Three-spin clusters in a Heisenberg magnet on a sawtooth ring of three triangles

Site i has spin sᵢ and spin vector Sᵢ (ħ = 1). Enclose the lowest eigenvalue E₀ of
  (a) H = 3S₁·S₂ + 4S₁·S₃ + 4S₁·S₅ + 3S₁·S₆ + 3S₂·S₃ + 3S₃·S₄ + 4S₃·S₅ + 3S₄·S₅ + 3S₅·S₆, with all spins 1/2
  (b) H = 2S₁·S₂ + 2S₁·S₃ + 2S₁·S₅ + 2S₁·S₆ + S₂·S₃ + S₃·S₄ + 4S₃·S₅ + S₄·S₅ + S₅·S₆, with all spins 1/2
  (c) H = 4S₁·S₂ + 2S₁·S₃ + 3S₁·S₅ + 3S₁·S₆ + 4S₂·S₃ + 3S₃·S₄ + 3S₃·S₅ + 2S₄·S₅ + 2S₅·S₆, with all spins 1/2

Bounds are rounded outwards (lower ones down, upper ones up). Percentages come from the rounded numbers as printed.

(a) Giving each term its own lowest eigenvalue, E₀ ≥ −45/2. On the doublets of three spins ½, the swaps 2Sᵢ·Sⱼ + ½ act as reflections in mirrors 60° apart. So a cluster with couplings u, v, w has the levels −(u + v + w)/4 ± R/2, with R² = u² + v² + w² − uv − uw − vw, and a quartet at (u + v + w)/4. Split H into these parts:
  3S₁·S₂ + 3S₁·S₃ + 3S₂·S₃ has R² = 9 + 9 + 9 − 9 − 9 − 9 = 0, minimum −9/4
  S₁·S₃ + S₁·S₅ + S₃·S₅ has R² = 1 + 1 + 1 − 1 − 1 − 1 = 0, minimum −3/4
  3S₁·S₅ + 3S₁·S₆ + 3S₅·S₆ has R² = 0, minimum −9/4
  3S₃·S₄ + 3S₃·S₅ + 3S₄·S₅ has R² = 0, minimum −9/4
The shared terms add up: 3 + 1 = 4 for S₁·S₃; 1 + 3 = 4 for S₁·S₅, S₃·S₅. So E₀ ≥ −15/2 = −7.5.

For an upper bound, take a − b, where a = (1,2)(3,4)(5,6), b = (1,6)(2,3)(4,5) are products of singlets (↑↓ − ↓↑)/√2. Between two of them, Sᵢ·Sⱼ is −3/4 or 3/4 times the overlap if their bonds link i to j in an odd or even number of steps, and otherwise 0. So
  ⟨a|H|a⟩ = (3/4)(−3 − 3 − 3) = −27/4
  ⟨a|b⟩ = 1/4, ⟨a|H|b⟩ = (3/16)(−3 + 4 + 4 − 3 − 3 − 3 + 4 − 3 − 3) = −9/8
  ⟨b|H|b⟩ = (3/4)(−3 − 3 − 3) = −27/4
and ⟨H⟩ = [−27/4 − 2·(−9/8) − 27/4]/[1 − 2·(1/4) + 1] = −15/2 = −7.5. The bounds meet, so E₀ = −15/2 = −7.5.

(b) Term by term, E₀ ≥ −12. Split H into these parts:
  (3/5)S₁·S₂ + (3/5)S₁·S₃ + (3/5)S₂·S₃ has R² = 9/25 + 9/25 + 9/25 − 9/25 − 9/25 − 9/25 = 0, minimum −9/20
  (7/5)S₁·S₂ + (7/5)S₁·S₆ has R² = 49/25 + 49/25 − 49/25 = 49/25, minimum −7/5
  (7/5)S₁·S₃ + (7/5)S₁·S₅ + (7/5)S₃·S₅ has R² = 49/25 + 49/25 + 49/25 − 49/25 − 49/25 − 49/25 = 0, minimum −21/20
  (3/5)S₁·S₅ + (3/5)S₁·S₆ + (3/5)S₅·S₆ has R² = 0, minimum −9/20
  (2/5)S₂·S₃ + (4/5)S₃·S₅ has R² = 4/25 + 16/25 − 8/25 = 12/25, minimum −3/10 − √3/5
  S₃·S₄ + S₃·S₅ + S₄·S₅ has R² = 0, minimum −3/4
  (4/5)S₃·S₅ + (2/5)S₅·S₆ has R² = 16/25 + 4/25 − 8/25 = 12/25, minimum −3/10 − √3/5
Here 3/5 + 7/5 = 2 for S₁·S₂, S₁·S₃; 3/5 + 2/5 = 1 for S₂·S₃, S₅·S₆; 7/5 + 3/5 = 2 for S₁·S₆, S₁·S₅; 7/5 + 4/5 + 1 + 4/5 = 4 for S₃·S₅. So E₀ ≥ −47/10 − 2√3/5 ≥ −5.3929.

For an upper bound, take 4a − 3b − c, where a = (1,2)(3,5)(4,6), b = (1,6)(2,4)(3,5), c = (1,3)(2,6)(4,5). So
  ⟨a|H|a⟩ = (3/4)(−2 − 4) = −9/2
  ⟨a|b⟩ = −1/2, ⟨a|H|b⟩ = (−3/8)(−2 − 2 − 4) = 3
  ⟨a|c⟩ = 1/4, ⟨a|H|c⟩ = (3/16)(−2 − 2 + 2 + 2 + 1 + 1 − 4 − 1 + 1) = −3/8
  ⟨b|H|b⟩ = (3/4)(−2 − 4) = −9/2
  ⟨b|c⟩ = 1/4, ⟨b|H|c⟩ = (3/16)(2 − 2 + 2 − 2 − 1 + 1 − 4 − 1 − 1) = −9/8
  ⟨c|H|c⟩ = (3/4)(−2 − 1) = −9/4
and ⟨H⟩ = [16·(−9/2) − 24·3 − 8·(−3/8) + 9·(−9/2) + 6·(−9/8) − 9/4]/[16 − 24·(−1/2) − 8·(1/4) + 9 + 6·(1/4) + 1] = −5.08.

Hence −5.3929 ≤ E₀ ≤ −5.08, a gap of 6.2% of the trial energy's depth below the spectrum's mean (at 0). Numerically (uncertified) E₀ ≈ −5.0811, so the lower bound has over 99% of the slack.

(c) Term by term, E₀ ≥ −39/2. Split H into these parts:
  2S₁·S₂ + 2S₁·S₃ + 2S₂·S₃ has R² = 4 + 4 + 4 − 4 − 4 − 4 = 0, minimum −3/2
  S₁·S₂ + S₁·S₅ has R² = 1 + 1 − 1 = 1, minimum −1
  S₁·S₂ + S₁·S₆ has R² = 1, minimum −1
  2S₁·S₅ + 2S₁·S₆ + 2S₅·S₆ has R² = 0, minimum −3/2
  S₂·S₃ + S₃·S₄ has R² = 1, minimum −1
  S₂·S₃ + S₃·S₅ has R² = 1, minimum −1
  2S₃·S₄ + 2S₃·S₅ + 2S₄·S₅ has R² = 0, minimum −3/2
Here 2 + 1 + 1 = 4 for S₁·S₂, S₂·S₃; 1 + 2 = 3 for S₁·S₅, S₁·S₆, S₃·S₄, S₃·S₅. So E₀ ≥ −17/2 = −8.5.

For an upper bound, take −a + 2b + c, where a = (1,2)(3,5)(4,6), b = (1,6)(2,3)(4,5), c = (1,5)(2,3)(4,6). So
  ⟨a|H|a⟩ = (3/4)(−4 − 3) = −21/4
  ⟨a|b⟩ = −1/4, ⟨a|H|b⟩ = (−3/16)(−4 + 2 − 3 − 3 − 4 + 3 − 3 − 2 + 2) = 9/4
  ⟨a|c⟩ = −1/2, ⟨a|H|c⟩ = (−3/8)(−4 + 2 − 3 − 4 − 3) = 9/2
  ⟨b|H|b⟩ = (3/4)(−3 − 4 − 2) = −27/4
  ⟨b|c⟩ = 1/2, ⟨b|H|c⟩ = (3/8)(−3 − 3 − 4 − 2 + 2) = −15/4
  ⟨c|H|c⟩ = (3/4)(−3 − 4) = −21/4
and ⟨H⟩ = [−21/4 − 4·(9/4) − 2·(9/2) + 4·(−27/4) + 4·(−15/4) − 21/4]/[1 − 4·(−1/4) − 2·(−1/2) + 4 + 4·(1/2) + 1] = −7.05.

Hence −8.5 ≤ E₀ ≤ −7.05, a gap of 21% of the trial energy's depth below the spectrum's mean (at 0). Numerically E₀ ≈ −7.1213, so the lower bound has 95% of the slack.